The ground-state spin of Mn₁₂ as a triangulated polyhedron with 12 vertices

Sites 1, 3, 5, 8, 11, 12 are Mn²⁺ (s = 5/2); sites 2, 4, 6, 7, 9, 10 are Mn³⁺ (s = 2). H = Σ J Sᵢ·Sⱼ over 30 bonds (model values, cm⁻¹):
J = 4 on the path 2–3–…–7, 2–5, 2–6, 2–7, 3–7, 3–9, 4–9, 4–10, 5–10, 6–11, 7–11, 9–10, 9–11, 10–11
J = −4 on 1–2, 1–4, 6–12, 7–8, 8–9, 10–12
J = 2 on 1–3, 1–5, 3–8, 5–12, 8–11, 11–12
Without diagonalizing, which total spin from 0 to 27 has the least energy E(S)? M is the total Sᶻ.

Bounds, including those in the coupled state's steps, are rounded outwards (lower ones down, upper ones up). Differences and the percentage come from the printed bounds.

Lieb–Mattis fails on the loop 2–3–7–2, with its 3 antiferromagnetic bonds. A best collinear state turns 3, 5, 11 down and frustrates 2–6, 2–7, 4–9, 4–10, 6–7, 9–10, for an energy −531 + 2×96 = −339 and |M| = 12.

S(A) sums the spins on the sites A, and a ⊗ b → c gives the sizes of two spins and of their sum. In a coupled state Sᵢ acts as gᵢS(A) (projection theorem), with g = 1 at first. Joining A to B adds the energy K times the product S(A)·S(B), where K = Σ J gᵢgⱼ over the bonds between them:
  Align S(1,2,4) to 13/2: g = 4/13 for s = 2 and 5/13 for s = 5/2, inner bonds −2×4×5 = −40.
  Align S(3,5) to 5: g = 1/2.
  Align S(6…10,12) to 13: g = 2/13 for s = 2 and 5/26 for s = 5/2, inner bonds 2×4×4 − 4×4×5 = −48.
  S(6…10,12) with S₁₁, 13 ⊗ 5/2 → 21/2: product (120.75 − 182 − 8.75)/2 = −35, K = 4×4×(2/13) + 2×2×(5/26) = 42/13, energy −1470/13; g scales by (182 − 35)/120.75 = 28/23 and −5/23.
  S(1,2,4) with S(6…12), 13/2 ⊗ 21/2 → 15: product (240 − 48.75 − 120.75)/2 = 35.25, K = 4×4×(56/299)×(4/13) = 3584/3887, energy < 32.503; g scales by (48.75 + 35.25)/240 = 7/20 and 13/20.
  S(1,2,4,6…12) with S(3,5), 15 ⊗ 5 → 10: product (110 − 240 − 30)/2 = −80, K = 2×2×(7/52)×(1/2) + 4×4×(7/65)×(1/2) + 4×4×(14/115)×(1/2) + 2×2×(7/46)×(1/2) = 7203/2990, energy < −192.722.
So min E ≤ −40 − 48 − 1470/13 + 32.503 − 192.722 < −361.29, with S = 10. A matrix-product state certifies E(8) ≤ −375.68. Any sector with a lower bound above that is out.

Split H − 28.8M into solvable pieces and their symmetry images, whose minima add up to a lower bound. M′ is a piece's own M:
  −4 S₁·S₂ is least at 5/2 ⊗ 2 → 9/2: 4×(−5) = −20; likewise S₁·S₄, S₆·S₁₂, S₇·S₈, S₈·S₉ and S₁₀·S₁₂
  0.4 S₃·S(1,2,8) − 2.2M′ is least at 5/2 ⊗ 7 → 9/2: 0.4×(−20) − 2.2×(9/2) = −17.9 [12 images]
  0.2 S₃·S(1,2,4,8) − 1.5M′ is least at 5/2 ⊗ 9 → 13/2: 0.2×(−25) − 1.5×(13/2) = −14.75 [6 images]
  1.7 S(2,3,7)² − 8.5M′ is least at spin 3/2: 1.7×3.75 − 8.5×(3/2) = −6.375; likewise S(2,5,6)², S(3,4,9)², S(4,5,10)², S(6,7,11)² and S(9,10,11)²
  0.3 S(2,6,7)² − 4.4M′ is least at spin 6: 0.3×42 − 4.4×6 = −13.8; likewise S(4,9,10)²
Bonds in several pieces get their full J: 4×0.4 + 2×0.2 = 2 on 1–3; 3.4 + 0.4 + 0.2 = 4 on 2–3; 3.4 + 0.6 = 4 on 2–6 (and bonds equivalent by symmetry). The pieces' fields total 8×2.2 + 4×1.5 = 23.6 on 1, 8, 12; 2×8.5 + 4.4 + 2×2.2 + 2×1.5 = 28.8 on 2, 4, 6, 7, 9, 10; 2×8.5 + 4×2.2 + 2×1.5 = 28.8 on 3, 5, 11. The field missing on single spins costs at most 3×5.2×(5/2) = 39. Subtract the squares' s(s+1) terms, 222.45. The sum is −6×20 − 12×17.9 − 6×14.75 − 6×6.375 − 2×13.8 − 39 − 222.45 = −750.6, so at M = S, E(S) ≥ −750.6 + 28.8S. That reaches −375.68 at S ≈ 13.02, and excludes S ≥ 14.

A moment bound minimizes ⟨H⟩ requiring only ⟨O†O⟩ ≥ 0 for spin polynomials O of a given degree (at degree 3, scalars and vectors on connected sites), and that S² acts as S(S+1) in the moments used. Optimality adds two facts about a sector's lowest state: ⟨[H, Sᵢ·Sⱼ×Sₖ]⟩ = 0, and ⟨[O, [H, O]]⟩ ≥ 0 for O = Σ c Sᵢ·Sⱼ. Certified bounds on E(S) (costs are for S = 8), with a dash where one wasn't run:
S | multiplets | degree 1 (11 moments, <0.1 s) ≥ | degree 2 (245, 0.2 s) ≥ | + optimality (245, 0.7 s) ≥ | + degree 3 (2651, 13 s) ≥ | trial ≤
0 | 839,960 | −473.50 | −363.97 | – | – | –
1 | 2,443,320 | −479.88 | −366.60 | – | – | –
2 | 3,828,126 | −484.51 | −369.63 | – | – | –
3 | 4,883,586 | −488.72 | −372.62 | – | – | –
4 | 5,544,201 | −492.46 | −375.29 | – | – | –
5 | 5,795,491 | −495.64 | −377.48 | −376.98 | −374.58 | –
6 | 5,670,866 | −498.18 | −379.00 | −378.52 | −376.26 | −374.35
7 | 5,241,042 | −499.98 | −379.73 | −379.27 | −377.17 | −375.45
8 | 4,598,836 | −500.96 | −379.49 | −379.09 | −377.16 | −375.68
9 | 3,842,786 | −501.03 | −378.14 | −377.82 | −376.09 | −374.95
10 | 3,062,766 | −500.08 | −375.54 | – | – | −361.29
11 | 2,329,836 | −498.02 | −371.54 | – | – | –
12 | 1,691,307 | −494.75 | −365.96 | – | – | –
13 | 1,170,741 | −490.15 | −338.49 | – | – | –
The spins not listed are already excluded.

Degree 1 removes none; degree 2 removes S = 0 to 4 and 10 to 13; optimality removes none; degree 3 removes S = 5. E(8) is enclosed to 1.48 cm⁻¹ (0.39% of 375.68). The bounds don't decide among S = 6 to 9. The trial energy for S = 7 is 0.23 cm⁻¹ above that for 8, and E(7) is enclosed to 1.72. The collinear 12 is ruled out.

Uncertified mean ⟨Sᶻᵢ⟩ at M = S = 8 in the last relaxation (trial state in brackets): 2.03 (2.02) on {1,8,12}, 1.30 (1.31) on {2,4,6,7,9,10}, −1.96 (−1.98) on {3,5,11}. Over all sites they add up to M, apart from rounding.